Free energy of a spin-1 Heisenberg cluster of seven sites

Quantum spins a, b, c, d, e, f, g of size 1 have H = ΣJ S·S′ = a·d + a·e + b·c + d·g + e·f + 3 (b·d + b·e). With ħ and Boltzmann's constant 1, bound F = −T ln Z at T = 3.

Bounds are rounded outwards (lower ones down, upper ones up), and the gaps between them come from the printed numbers.

There are 3⁷ = 2187 states. With X = S(S + 1) = 2, the means mₙ of Hⁿ over them are m₁ = 0, m₂ = ΣJ²XX′/3 = (5×2² + 2×9×2²)/3 = 92/3 and, with no triangles, m₃ = −ΣJ³XX′/6 = −(5×2² + 2×27×2²)/6 = −118/3. Exact integer traces give the next ones as 6776/3, −73690/9, 2123224/9, −39151742/27.

Adding angular momenta, d·(a + g) ≥ −3, e·(a + f) ≥ −3, b·c ≥ −2 and 3 b·(d + e) ≥ −9, so H ≥ −17. Parallel spins give the ceiling 11.

Z/2187 is the mean over the spectrum of φ(x) = exp(−(1/3)x), whose derivatives alternate in sign. A Gauss, Radau or Lobatto rule replaces the spectrum by a few weighted nodes with the same first K moments. It fixes none, one or both of those two ends as nodes, and the others are the roots of an orthogonal polynomial. By Hermite's remainder it overestimates Z if it has a node at −17, and otherwise underestimates it.
K = 2: Radau gives (92/959) φ(−17) + (867/959) φ(92/51) ≈ 27.731 + 0.496, so F ≥ −33.092.
   Radau gives (363/455) φ(−92/33) + (92/455) φ(11) ≈ 2.0206 + 0.0052, so F ≤ −25.188.
K = 3: Lobatto gives 0.04552 φ(−17) + 0.8155 φ(−62/67) + 0.1390 φ(11) ≈ 13.158 + 1.110 + 0.004, so F ≥ −31.046.
   Gauss, from the roots of 138x² + 177x − 4232, gives 0.4425 φ(−6.216) + 0.5575 φ(4.933) ≈ 3.514 + 0.108, so F ≤ −26.931.
K = 4: Radau, from the roots of 32641x² − 55119x − 826038, gives 0.018331 φ(−17) + 0.54153 φ(−4.257) + 0.44014 φ(5.945) ≈ 5.299 + 2.238 + 0.061, so F ≥ −29.155.
   Radau, from the roots of 14413x² + 81241x − 267046, gives 0.28832 φ(−7.9633) + 0.63788 φ(2.3267) + 0.073802 φ(11) ≈ 4.099 + 0.294 + 0.002, so F ≤ −27.512.
K = 5: Lobatto, from the roots of x² + 2.595x − 21.34, gives 0.009956 φ(−17) + 0.3868 φ(−6.096) + 0.5479 φ(3.501) + 0.05537 φ(11) ≈ 2.878 + 2.951 + 0.171 + 0.001, so F ≥ −28.447.
   Gauss, from the roots of x³ + 3.222x² − 69.52x − 59.47, gives 0.1615 φ(−9.735) + 0.5610 φ(−0.8317) + 0.2775 φ(7.345) ≈ 4.144 + 0.740 + 0.024, so F ≤ −27.843.
K = 6: Radau, from the roots of x³ − 0.3569x² − 63.48x + 31.10, gives 0.0049109 φ(−17) + 0.23876 φ(−8.030) + 0.53627 φ(0.4904) + 0.22006 φ(7.897) ≈ 1.420 + 3.471 + 0.455 + 0.016, so F ≥ −28.109.
   Radau, from the roots of x³ + 8.26142x² − 41.1135x − 152.844, gives 0.106228 φ(−10.7620) + 0.46944 φ(−2.7203) + 0.3889 φ(5.221) + 0.03545 φ(11) ≈ 3.8388 + 1.1625 + 0.0682 + 0.0009, so F ≤ −27.941.

Twenty traces took 3 s. Gaps are relative to −T ln 2187 − F, which is 4.92 at the last row's midpoint, and K = 11 is skipped.
K | F ≥ | F ≤ | gap
6 | −28.109 | −27.941 | 3.4%
7 | −28.020 | −27.975 | 0.91%
8 | −27.9946 | −27.9846 | 0.20%
9 | −27.9892 | −27.9870 | 0.045%
10 | −27.98796 | −27.98755 | 0.0083%
12 | −27.987684 | −27.987672 | 0.00024%
13 | −27.9876772 | −27.9876754 | 3.7×10⁻⁵%
For the lower bound at K = 6, the bond-by-bond floor −22 gives −28.279, and the floor −14.47 from a certified diagonalization gives −28.049.

The susceptibility has χT = tr M²e^(−H/T)/Z, with M = ΣSᶻ. The same rules bound that trace, on the spectrum weighted by M², and it is divided by the opposite bound on Z. The mean of M² over all states is ΣX/3 = 14/3, that of M²H is (2/9)ΣJXX′ = 88/9, and higher powers of H give 1516/9, 16916/27, 111076/9, 10725796/243. With K = 12:
T | F ≥ | F ≤ | χT ≥ | χT ≤
12 | −93.592 | −93.591 | 3.945 | 3.946
6 | −48.757 | −48.756 | 3.412 | 3.413
3 | −27.988 | −27.987 | 2.755 | 2.756
3/2 | −19.422 | −19.415 | 2.12 | 2.15
3/4 | −16.54 | −16.16 | 0.97 | 3.11